Order of two Bloch levels at X in a face-centred cubic lattice with space group F23

A particle in the infinite continuum has H = −∇² + V, with

V = −2 C₁ + C₂ − 0.3 C₃ − 0.1 C₄
C₁ = cos x cos y cos z
C₂ = sin x sin y sin z
C₃ = cos 2x + cos 2y + cos 2z
C₄ = cos(4x + 2z) + cos(4x − 2z) + cyclic

Lengths are in units of a/2π and energies of (2πħ/a)²/2m, for a cube of side a. Reciprocal vectors G = (h, j, l) have integer entries that are all even or all odd, and |G|² = h² + j² + l².

At Bloch vector k = (1, 0, 0), sector A is odd under (x, y, z) → (−x, −y, z) and (−x, y, −z). Sector B is even under (−x, −y, z) and (x, −y, −z). Bound their lowest levels, E_A and E_B, and Δ = E_B − E_A. “+ cyclic” adds the two images, under x → y → z → x, of all the terms before it in its sum.

Bounds are rounded outwards (lower ones down, upper ones up), and each term in a sum's upper bound is rounded up. Percentages, and bounds on Δ for this V, come from the printed numbers.

Term by term V ≥ −(2×1 + 1×1 + 0.3×3 + 0.1×6) = −4.5, and subdividing the cell proves V ≥ v = −3.51.

Sector A has symmetrized waves of kinetic energy 1, 2, 5, …, of which twelve are needed.

function | kinetic energy t | mean square
f₁ = sin x | 1 | 1/2
f₂ = sin y sin z | 2 | 1/4
f₃ = sin x cos 2y | 5 | 1/4
f₄ = sin x cos 2z | 5 | 1/4
f₅ = cos 2x sin y sin z | 6 | 1/8
f₆ = sin 2x cos y cos z | 6 | 1/8
f₇ = sin 3x | 9 | 1/2
f₈ = sin 3x cos 2z | 13 | 1/4
f₉ = sin x cos 4y | 17 | 1/4
f₁₀ = sin x cos 2y cos 4z | 21 | 1/8
f₁₁ = sin 3x cos 4y | 25 | 1/4
f₁₂ = sin 5x cos 2z | 29 | 1/4

C₁f₁ = (1/2) f₆
C₂f₁ = (1/2) f₂ − (1/2) f₅
C₃f₁ = −(1/2) f₁ + f₃ + f₄ + (1/2) f₇
C₄f₁ = −f₈ − f₉ + 2 f₁₀ + f₁₁ + f₁₂
Vf₁ = 0.15 f₁ + 0.5 f₂ − 0.3 f₃ − 0.3 f₄ − 0.5 f₅ − f₆ − 0.15 f₇ + 0.1 f₈ + 0.1 f₉ − 0.2 f₁₀ − 0.1 f₁₁ − 0.1 f₁₂

So f₁ has energy θ = 1 + 0.15 = 1.15, and squared couplings (after normalization) w₂ = 0.5²/2 = 0.125, w₃ = 0.3²/2 = 0.045, w₄ = 0.3²/2 = 0.045, w₅ = 0.5²/4 = 0.0625, w₆ = 1²/4 = 0.25, w₇ = 0.15² = 0.0225, w₈ = 0.1²/2 = 0.005, w₉ = 0.1²/2 = 0.005, w₁₀ = 0.2²/4 = 0.01, w₁₁ = 0.1²/2 = 0.005 and w₁₂ = 0.1²/2 = 0.005. W = V − v is nonnegative with mean 3.66 in f₁, so Cauchy–Schwarz gives W ≥ |Wf₁⟩⟨Wf₁|/⟨f₁, Wf₁⟩ (Aronszajn). This rank-one term lifts the lowest level of −∇² + v from −2.51 to at least E, for any E between that and the next level, −1.51, at which Σ w/(t + v − E) ≤ 3.66²/(E + 2.51) − 3.66. At E = −1.53 the left side is 0.125/0.02 + 0.09/3.02 + 0.3125/4.02 + 0.0225/7.02 + 0.005/11.02 + 0.005/15.02 + 0.01/19.02 + 0.005/23.02 + 0.005/27.02 ≤ 6.250 + 0.030 + 0.078 + 0.004 + 0.001 + 0.001 + 0.001 + 0.001 + 0.001 = 6.367 and the right is at least 10.008, so E_A ≥ −1.53. V averages 0.3 in f₂, so f₁ + u f₂ has energy (1.15 + 0.5 u + 1.15 u²)/(1 + 0.5 u²), and u = −0.4 gives E_A ≤ 1.05.

Sector B starts at t = 1, 2, 5, …, of which twelve are needed.

function | t | mean square
g₁ = cos x | 1 | 1/2
g₂ = cos y cos z | 2 | 1/4
g₃ = cos x cos 2y | 5 | 1/4
g₄ = cos x cos 2z | 5 | 1/4
g₅ = cos 2x cos y cos z | 6 | 1/8
g₆ = sin 2x sin y sin z | 6 | 1/8
g₇ = cos 3x | 9 | 1/2
g₈ = cos 3x cos 2z | 13 | 1/4
g₉ = cos x cos 4y | 17 | 1/4
g₁₀ = cos x cos 2y cos 4z | 21 | 1/8
g₁₁ = cos 3x cos 4y | 25 | 1/4
g₁₂ = cos 5x cos 2z | 29 | 1/4

C₁g₁ = (1/2) g₂ + (1/2) g₅
C₂g₁ = (1/2) g₆
C₃g₁ = (1/2) g₁ + g₃ + g₄ + (1/2) g₇
C₄g₁ = g₈ + g₉ + 2 g₁₀ + g₁₁ + g₁₂
Vg₁ = −0.15 g₁ − g₂ − 0.3 g₃ − 0.3 g₄ − g₅ + 0.5 g₆ − 0.15 g₇ − 0.1 g₈ − 0.1 g₉ − 0.2 g₁₀ − 0.1 g₁₁ − 0.1 g₁₂

Here θ = 1 − 0.15 = 0.85, and w₂ = 1²/2 = 0.5, w₃ = 0.3²/2 = 0.045, w₄ = 0.3²/2 = 0.045, w₅ = 1²/4 = 0.25, w₆ = 0.5²/4 = 0.0625, w₇ = 0.15² = 0.0225, w₈ = 0.1²/2 = 0.005, w₉ = 0.1²/2 = 0.005, w₁₀ = 0.2²/4 = 0.01, w₁₁ = 0.1²/2 = 0.005 and w₁₂ = 0.1²/2 = 0.005. Now W has mean 3.36, and E = −1.57 lies between −2.51 and −1.51. The sum is 0.5/0.06 + 0.09/3.06 + 0.3125/4.06 + 0.0225/7.06 + 0.005/11.06 + 0.005/15.06 + 0.01/19.06 + 0.005/23.06 + 0.005/27.06 ≤ 8.334 + 0.030 + 0.077 + 0.004 + 0.001 + 0.001 + 0.001 + 0.001 + 0.001 = 8.450, against 3.36²/0.94 − 3.36 ≥ 8.65, so E_B ≥ −1.57. V averages −0.3 in g₂, so g₁ + u g₂ has energy (0.85 − u + 0.85 u²)/(1 + 0.5 u²), and u = 0.8 gives E_B ≤ 0.45.

So far −2.62 ≤ Δ ≤ 1.98, which leaves the order open. Now let P project on a sector's n functions of least kinetic energy, listed above or not. Ritz's upper bound ignores the rest. Schur's lower bound keeps the couplings to them, but lowers V to −3.51 among them. Aronszajn's lowers W = V + 3.51 ≥ 0 to WP(PWP)⁻¹PW, and also bounds the second level, which Temple's inequality needs.

sector | n | Ritz (upper) | Schur | Aronszajn | Temple | (upper − best lower)/splitting | time
A | 1 | 1.15 | −1.56 | −1.53 | no bound | 381% | 4 ms
A | 4 | 1.05 | 0.84 | 0.86 | 0.71 | 27% | 4 ms
A | 9 | 0.9739 | 0.9704 | 0.9704 | 0.9439 | 0.50% | 4 ms
A | 21 | 0.9724 | 0.9711 | 0.9711 | 0.9553 | 0.18% | 7 ms
A | 49 | 0.971318 | 0.971303 | 0.971303 | 0.970972 | 0.0021% | 14 ms
B | 1 | 0.85 | −1.72 | −1.57 | no bound | 344% | 4 ms
B | 4 | 0.37 | 0.16 | 0.18 | 0.00 | 27% | 4 ms
B | 9 | 0.279 | 0.264 | 0.265 | 0.207 | 2.0% | 5 ms
B | 21 | 0.2695 | 0.2676 | 0.2677 | 0.2509 | 0.26% | 7 ms
B | 49 | 0.267955 | 0.267906 | 0.267906 | 0.267050 | 0.0070% | 15 ms
B | 113 | 0.26791015 | 0.26791005 | 0.26791005 | 0.26790718 | 1.4×10⁻⁵% | 47 ms

Hence −0.70340795 ≤ Δ ≤ −0.70339285, and B is lower. Among all the levels at this k (uncertified), E_A is band 2 and E_B is band 1.

First-order perturbation theory gives Δ = −0.3. Second order gives 1.15 − 0.125/1 − 0.09/4 − 0.3125/5 − 0.0225/8 − 0.005/12 − 0.005/16 − 0.01/20 − 0.005/24 − 0.005/28 ≈ 0.9356 for A, which is provably too low, by about 5.1% of |Δ|. For B it gives 0.85 − 0.5/1 − 0.09/4 − 0.3125/5 − 0.0225/8 − 0.005/12 − 0.005/16 − 0.01/20 − 0.005/24 − 0.005/28 ≈ 0.2606, which is provably too low, by about 1.0% of |Δ|.

With λV in place of V, the two unrounded second-order sums predict Δ ≈ −0.3 λ − 0.375 λ².

λ | predicted | certified Δ
−1 | −0.0750 | [0.151, 0.152]
0.25 | −0.0984 | [−0.102, −0.101]
0.5 | −0.244 | [−0.259, −0.258]
1 | −0.675 | [−0.704, −0.703]
2 | −2.10 | [−1.85, −1.84]
4 | −7.20 | [−4.15, −4.14]